Tangent bounds for a 3D quantum dot with 8 electrons (6 up, 2 down) at coupling 4

In the 3D continuum and in oscillator units, 8 electrons (6 up, 2 down) have H = Σ (pᵢ² + rᵢ²)/2 + Σ 4/rᵢⱼ, with 28 pairs. Bound the lowest energy E.

Final and intermediate bounds are rounded outwards (lower ones down, upper ones up), with their coefficients rounded in the safe direction. Gaps come from the printed bounds.

1. No repulsion. The shells hold 1, 3, 2 up and 1, 1 down, with eight quanta in all, so E ≥ 8 + 12 = 20.

2. One tangent. 1/r is convex in r², so 1/r ≥ 3/(2d) − r²/(2d³) for any d > 0, which leaves a solvable oscillator. The sum of rᵢⱼ² is the particle number times the sum of squared distances from the centre of mass, so only the relative modes soften, to a frequency Ω. Here Ω² = 1 − 32/d³ and the constant is 168/d. Filling shells, the relative modes give at least (37/2)Ω. At and near the optimized d:
d = 3.4: Ω = √(1 − 32/3.4³) ≥ 0.4310 and E ≥ 3/2 + (37/2)·0.4310 + 168/3.4 ≥ 58.88
d = 4.3: Ω = √(1 − 32/4.3³) ≥ 0.7729 and E ≥ 3/2 + (37/2)·0.7729 + 168/4.3 ≥ 54.86

3. A tangent for each kind of pair. Take d = 3.3 for the twelve ↑↓ pairs, 3.5 for the 15 ↑↑ pairs and 3.6 for the one ↓↓ pair.
The ↑ and ↓ clouds oscillate against each other at √(1 − 32/3.3³) ≥ 0.3309.
Within ↑ there are at least 29/2 quanta with zero-point motion, at √(1 − 24/3.5³ − 8/3.3³) ≥ 0.4664.
Within ↓ there are at least 5/2 quanta with zero-point motion, at √(1 − 8/3.6³ − 24/3.3³) ≥ 0.4008.
E ≥ 3/2 + (3/2)·0.3309 + (29/2)·0.4664 + (5/2)·0.4008 + 72/3.3 + 90/3.5 + 6/3.6 ≥ 58.96.

4. Onsager's smearing. Smear each electron over a ball of radius 0.5R, which can only lower the repulsion, and add an opposite ball of charge 8 and radius R at their centre of mass. The field's energy is positive, a ball's own is 0.6Q²/radius, and the big one's potential at a distance s is at least 8(3R² − s²)/(2R³). So Σ 1/rᵢⱼ ≥ C/R − Σ rᵢⱼ²/(2R³), with C = 1.5·8² − 0.3·8²·0.5² − 0.6·8² − 0.6·8/0.5 = 43.2, where step 2 had 42.
R = 3.4: Ω = √(1 − 32/3.4³) ≥ 0.4310 and E ≥ 3/2 + (37/2)·0.4310 + 172.8/3.4 ≥ 60.29

5. A determinant. Fill the unit oscillator's orbitals, labelled by Cartesian quanta: (0,0,0) (1,0,0) (0,1,0) (0,0,1) (1,1,0) (1,0,1) for spin up; (0,0,0) (0,1,0) for spin down. The pair distribution follows from the form factors ⟨a|e^(ik·r)|b⟩, quoted without e^(−x/2), where x = k²/2. Each mode contributes the Laguerre polynomial Lₙ(y) on the diagonal, and the squared modulus (m!/n!)y^(n−m)[Lₘ^(n−m)(y)]² between m < n quanta, with y half the square of that component of k.
Averaged over directions, the square of the diagonal form factors' sum is 64 − 128x/3 + 28x²/3 − 76x³/105 + 8x⁴/315.
Exchange removes the sum of all squared moduli, 6 + 5x²/3 + 8x⁴/315 (spin up) and 2 + x²/5 (spin down).
Halving the rest, Σ⟨e^(ik·rᵢⱼ)⟩ = (28 − 64x/3 + 56x²/15 − 38x³/105)e^(−x). By Fourier transformation, xʲe^(−x) adds to ⟨rˢ⟩ the Gaussian's value times (−s/2)(1 − s/2)…(j − 1 − s/2).
In Σ⟨1/rᵢⱼ⟩ the powers of x count as 1, 1/2, 3/4, 15/8 times √(2/π), which gives (28 − 32/3 + 2.8 − 19/28)·√(2/π) ≤ 15.523.
No particle can lose a quantum, so the centre of mass is in its ground state, and the relative motion has the oscillator energy 8 + 21/2 = 37/2, half of it kinetic.

6. The upper bound. Stretching only the relative coordinates by t gives ⟨H⟩ ≤ 3/2 + 37/(4t²) + 37t²/4 + 62.092/t. At t = 1.6, E ≤ 67.61.

Result: 60.29 ≤ E ≤ 67.61. Relative to the trial energy's rise above step 1, 47.61, the gaps are 18.3% (one tangent), 18.2% (tangents by spin) and 15.4% (Onsager). The trial state's pairs have an rms distance of 1.6·√(8·(37/2)/28) ≈ 3.68 and a mean 1/r of 0.346, where step 2's tangent at d = 3.4 credits them with 0.269.

The smearing and the same determinant at other couplings, with gaps relative to the upper bound's rise above 20:
Coupling 0.8: 29.549 ≤ 3/2 + (37/2)·√(1 − 6.4/2.56³) + 34.56/2.56 ≤ E ≤ 3/2 + (37/4)(1.15² + 1/1.15²) + 12.4184/1.15 ≤ 31.527, a gap of 17.2%
Coupling 2.4: 46.014 ≤ 3/2 + (37/2)·√(1 − 19.2/3.03³) + 103.68/3.03 ≤ E ≤ 3/2 + (37/4)(1.4² + 1/1.4²) + 37.2552/1.4 ≤ 50.961, a gap of 16.0%
Coupling 6: 76.25 ≤ 3/2 + (37/2)·√(1 − 48/3.8³) + 259.2/3.8 ≤ E ≤ 3/2 + (37/4)(1.8² + 1/1.8²) + 93.138/1.8 ≤ 86.07, a gap of 14.9%
Coupling 10: 104.24 ≤ 3/2 + (37/2)·√(1 − 80/4.4³) + 432/4.4 ≤ E ≤ 3/2 + (37/4)(2.1² + 1/2.1²) + 155.23/2.1 ≤ 118.31, a gap of 14.3%
Coupling 20: 162.21 ≤ 3/2 + (37/2)·√(1 − 160/5.5³) + 864/5.5 ≤ E ≤ 3/2 + (37/4)(2.6² + 1/2.6²) + 310.46/2.6 ≤ 184.81, a gap of 13.7%

Second case. 8 electrons (6 up, 2 down) have H = Σ (pᵢ² + rᵢ²)/2 + Σ 1/(2rᵢⱼ), with 28 pairs.

1. No repulsion. As in the last case.

2. One tangent. Here Ω² = 1 − 4/d³ and the constant is 21/d. Filling shells, the relative modes give at least (37/2)Ω. At and near the optimized d:
d = 2.2: Ω = √(1 − 4/2.2³) ≥ 0.7901 and E ≥ 3/2 + (37/2)·0.7901 + 21/2.2 ≥ 25.662
d = 2.5: Ω = √(1 − 4/2.5³) ≥ 0.8625 and E ≥ 3/2 + (37/2)·0.8625 + 21/2.5 ≥ 25.856
d = 3.1: Ω = √(1 − 4/3.1³) ≥ 0.9304 and E ≥ 3/2 + (37/2)·0.9304 + 21/3.1 ≥ 25.486

3. A tangent for each kind of pair. Take d = 2.34 for the twelve ↑↓ pairs, 2.6 for the 15 ↑↑ pairs and 2.4 for the one ↓↓ pair.
The ↑ and ↓ clouds oscillate against each other at √(1 − 4/2.34³) ≥ 0.8293.
Within ↑ there are at least 29/2 quanta with zero-point motion, at √(1 − 3/2.6³ − 1/2.34³) ≥ 0.8667.
Within ↓ there are at least 5/2 quanta with zero-point motion, at √(1 − 1/2.4³ − 3/2.34³) ≥ 0.8327.
E ≥ 3/2 + (3/2)·0.8293 + (29/2)·0.8667 + (5/2)·0.8327 + 9/2.34 + 11.25/2.6 + 0.75/2.4 ≥ 25.878.

4. Onsager's smearing. Smear each electron over a ball of radius 0.5R, which can only lower the repulsion, and add an opposite ball of charge 8 and radius R at their centre of mass. The field's energy is positive, a ball's own is 0.6Q²/radius, and the big one's potential at a distance s is at least 8(3R² − s²)/(2R³). So Σ 1/rᵢⱼ ≥ C/R − Σ rᵢⱼ²/(2R³), with C = 1.5·8² − 0.3·8²·0.5² − 0.6·8² − 0.6·8/0.5 = 43.2, where step 2 had 42.
R = 2.45: Ω = √(1 − 4/2.45³) ≥ 0.8532 and E ≥ 3/2 + (37/2)·0.8532 + 21.6/2.45 ≥ 26.100

5. A determinant. As in the last case.

6. The upper bound. Stretching only the relative coordinates by t gives ⟨H⟩ ≤ 3/2 + 37/(4t²) + 37t²/4 + 7.7615/t. At t = 1.1, E ≤ 27.394.

Result: 26.100 ≤ E ≤ 27.394. Relative to the trial energy's rise above step 1, 7.394, the gaps are 20.8% (one tangent), 20.5% (tangents by spin) and 17.5% (Onsager). The trial state's pairs have an rms distance of 1.1·√(8·(37/2)/28) ≈ 2.53 and a mean 1/r of 0.504, where step 2's tangent at d = 2.5 credits them with 0.395.

The smearing and the same determinant at other couplings, with gaps relative to the upper bound's rise above 20:
Coupling 0.1: 21.2597 ≤ 3/2 + (37/2)·√(1 − 0.8/2.3³) + 4.32/2.3 ≤ E ≤ 3/2 + (37/4)(1.02² + 1/1.02²) + 1.5523/1.02 ≤ 21.5364, a gap of 18.0%
Coupling 0.3: 23.7175 ≤ 3/2 + (37/2)·√(1 − 2.4/2.4³) + 12.96/2.4 ≤ E ≤ 3/2 + (37/4)(1.06² + 1/1.06²) + 4.6569/1.06 ≤ 24.5191, a gap of 17.7%
Coupling 0.75: 28.984 ≤ 3/2 + (37/2)·√(1 − 6/2.54³) + 32.4/2.54 ≤ E ≤ 3/2 + (37/4)(1.15² + 1/1.15²) + 11.64225/1.15 ≤ 30.852, a gap of 17.2%
Coupling 1.25: 34.475 ≤ 3/2 + (37/2)·√(1 − 10/2.7³) + 54/2.7 ≤ E ≤ 3/2 + (37/4)(1.23² + 1/1.23²) + 19.40375/1.23 ≤ 37.384, a gap of 16.7%
Coupling 2.5: 46.960 ≤ 3/2 + (37/2)·√(1 − 20/3.06³) + 108/3.06 ≤ E ≤ 3/2 + (37/4)(1.4² + 1/1.4²) + 38.8075/1.4 ≤ 52.070, a gap of 15.9%